Testing a local energy checked on a grid for a quartic single well

(a) A particle on the line has H = −d²/dx² + V with V = 9x⁴ − 4x³ + 2x² + 2x (ħ²/2m = 1). E₀ is its lowest energy. Let C be the least value of Hξ/ξ at x = −2, −1, 0, 1 and 2, where ξ > 0 has −ξ′/ξ = 3x. Prove or refute the claim E₀ ≥ C.
(b) As in (a), with V = 9x⁴ − 4x³ + 2x² + 4x.
(c) As in (a), with V = 9x⁴ − 4x³ + 2x² + 9x and −ξ′/ξ = 3x + 1/2.

Bounds are rounded outwards (lower ones down, upper ones up). Gaps and percentages come from the rounded numbers as printed.

(a) The local energy is 9x⁴ − 4x³ + 2x² + 2x + 3 − 9x² = 9x⁴ − 4x³ − 7x² + 2x + 3, with the values
  x = −2: 144 + 32 − 28 − 4 + 3 = 147
  x = −1: 9 + 4 − 7 − 2 + 3 = 7
  x = 0: 3
  x = 1: 9 − 4 − 7 + 2 + 3 = 3
  x = 2: 144 − 32 − 28 + 4 + 3 = 91
so C = 3. But at x = −1/2 it is 9/16 + 1/2 − 7/4 − 1 + 3 = 21/16, which is lower, so Barta's inequality with ξ does not give C.

Take ψ = φ = e^(−3x²/2), so that ψ′/φ = −3x. Averaging over the normalized φ², x is Gaussian with mean 0 and variance 1/6, so ⟨x⟩ = 0, ⟨x²⟩ = 1/6, ⟨x³⟩ = 0 and ⟨x⁴⟩ = 1/12. Then
  kinetic = ⟨9x²⟩ = 3/2
  potential = ⟨9x⁴ − 4x³ + 2x² + 2x⟩ = 3/4 + 1/3 = 13/12
and E₀ ≤ 3/2 + 13/12 = 31/12 < 2.584. That is less than C, so the claim is false.

A valid lower bound. For real W(x), integrating ‖ψ′ + Wψ‖² by parts gives H = A†A + U, with A = d/dx + W and U = V + W′ − W². As A†A ≥ 0, E₀ ≥ inf U, and a number lies under U if the difference can be written with no negative term. With W = bx² + ax, U = (9 − b²)x⁴ − (2ab + 4)x³ + (2 − a²)x² + (2b + 2)x + a, and inf U is largest near a = 2.25 and b = −1.09. For W = 2x − x²,
  W′ = 2 − 2x and W² = x⁴ − 4x³ + 4x²
  U = 8x⁴ − 2x² + 2
  U − 15/8 = 8x⁴ − 2x² + 1/8 = 8(x² − 1/8)² ≥ 0
so E₀ ≥ 15/8 = 1.875.

So 1.875 ≤ E₀ ≤ 2.584, a gap of 25% of the zero-point energy (2.81). Numerically (uncertified) E₀ ≈ 2.5255. On the same scale the lower bound misses it by 23%, and the upper by 2.1%. C = 3 lies above the numerical E₀ by 17% of that scale.

(b) The local energy is 9x⁴ − 4x³ + 2x² + 4x + 3 − 9x² = 9x⁴ − 4x³ − 7x² + 4x + 3, with the values
  x = −2: 144 + 32 − 28 − 8 + 3 = 143
  x = −1: 9 + 4 − 7 − 4 + 3 = 5
  x = 0: 3
  x = 1: 9 − 4 − 7 + 4 + 3 = 5
  x = 2: 144 − 32 − 28 + 8 + 3 = 95
so C = 3. But at x = −1/2 it is 9/16 + 1/2 − 7/4 − 2 + 3 = 5/16, which is lower, so Barta's inequality with ξ does not give C.

Take ψ = φ = e^(−5(x + 1/6)²/3), so that ψ′/φ = −10x/3 − 5/9. Averaging over the normalized φ², x is Gaussian with mean −1/6 and variance 3/20, so ⟨x⟩ = −1/6, ⟨x²⟩ = 8/45, ⟨x³⟩ = −43/540 and ⟨x⁴⟩ = 1511/16200. Then
  kinetic = ⟨100x²/9 + 100x/27 + 25/81⟩ = 160/81 − 50/81 + 25/81 = 5/3
  potential = ⟨9x⁴ − 4x³ + 2x² + 4x⟩ = 1511/1800 + 43/135 + 16/45 − 2/3 = 4573/5400
and E₀ ≤ 5/3 + 4573/5400 = 13573/5400 < 2.52. That is less than C, so the claim is false.

A valid lower bound. With W = kx² + bx + a, U = (9 − k²)x⁴ − (2bk + 4)x³ + (−2ak − b² + 2)x² + (−2ab + 2k + 4)x + b − a², and inf U is largest near a = 0.398, b = 2.39 and k = −1.23. For W = −5x²/3 + 7x/3 + 1/3,
  W′ = 7/3 − 10x/3 and W² = 25x⁴/9 − 70x³/9 + 13x²/3 + 14x/9 + 1/9
  U = 56x⁴/9 + 34x³/9 − 7x²/3 − 8x/9 + 20/9
  U − 9/5 = 56x⁴/9 + 34x³/9 − 7x²/3 − 8x/9 + 19/45 = (56/9)(x² + 17x/56 − 1/4)² + (5/216)(x + 6/5)² + 137x²/756 ≥ 0
so E₀ ≥ 9/5 = 1.8.

So 1.80 ≤ E₀ ≤ 2.52, a gap of 22% of the zero-point energy (3.25). Numerically (uncertified) E₀ ≈ 2.395. On the same scale the lower bound misses it by 18%, and the upper by 3.8%. C = 3 lies above the numerical E₀ by 19% of that scale.

(c) The local energy is 9x⁴ − 4x³ + 2x² + 9x + 3 − (9x² + 3x + 1/4) = 9x⁴ − 4x³ − 7x² + 6x + 11/4, with the values
  x = −2: 144 + 32 − 28 − 12 + 11/4 = 555/4
  x = −1: 9 + 4 − 7 − 6 + 11/4 = 11/4
  x = 0: 11/4
  x = 1: 9 − 4 − 7 + 6 + 11/4 = 27/4
  x = 2: 144 − 32 − 28 + 12 + 11/4 = 395/4
so C = 11/4 = 2.75. But at x = −1/2 it is 9/16 + 1/2 − 7/4 − 3 + 11/4 = −15/16, which is lower, so Barta's inequality with ξ does not give C.

Take ψ = φ = e^(−2(x + 1/3)²), so that ψ′/φ = −4x − 4/3. Averaging over the normalized φ², x is Gaussian with mean −1/3 and variance 1/8, so ⟨x⟩ = −1/3, ⟨x²⟩ = 17/72, ⟨x³⟩ = −35/216 and ⟨x⁴⟩ = 739/5184. Then
  kinetic = ⟨16x² + 32x/3 + 16/9⟩ = 34/9 − 32/9 + 16/9 = 2
  potential = ⟨9x⁴ − 4x³ + 2x² + 9x⟩ = 739/576 + 35/54 + 17/36 − 3 = −1031/1728
and E₀ ≤ 2 − 1031/1728 = 2425/1728 < 1.41. That is less than C, so the claim is false.

A valid lower bound. With W = kx² + bx + a, U = (9 − k²)x⁴ − (2bk + 4)x³ + (−2ak − b² + 2)x² + (−2ab + 2k + 9)x + b − a², and inf U is largest near a = 1.12, b = 2.36 and k = −2.03. For W = −2x² + 19x/8 + 9/8,
  W′ = 19/8 − 4x and W² = 4x⁴ − 19x³/2 + 73x²/64 + 171x/32 + 81/64
  U = 5x⁴ + 11x³/2 + 55x²/64 − 11x/32 + 71/64
  U − 17/16 = 5x⁴ + 11x³/2 + 55x²/64 − 11x/32 + 3/64 = 5(x² + 11x/20 − 3/40)² + (31/320)(x + 11/31)² + 13/1984 ≥ 0
so E₀ ≥ 17/16 > 1.06.

So 1.06 ≤ E₀ ≤ 1.41, a gap of 8.3% of the zero-point energy (4.24). Numerically (uncertified) E₀ ≈ 1.295. On the same scale the lower bound misses it by 5.5%, and the upper by 2.7%. C = 2.75 lies above the numerical E₀ by 34% of that scale.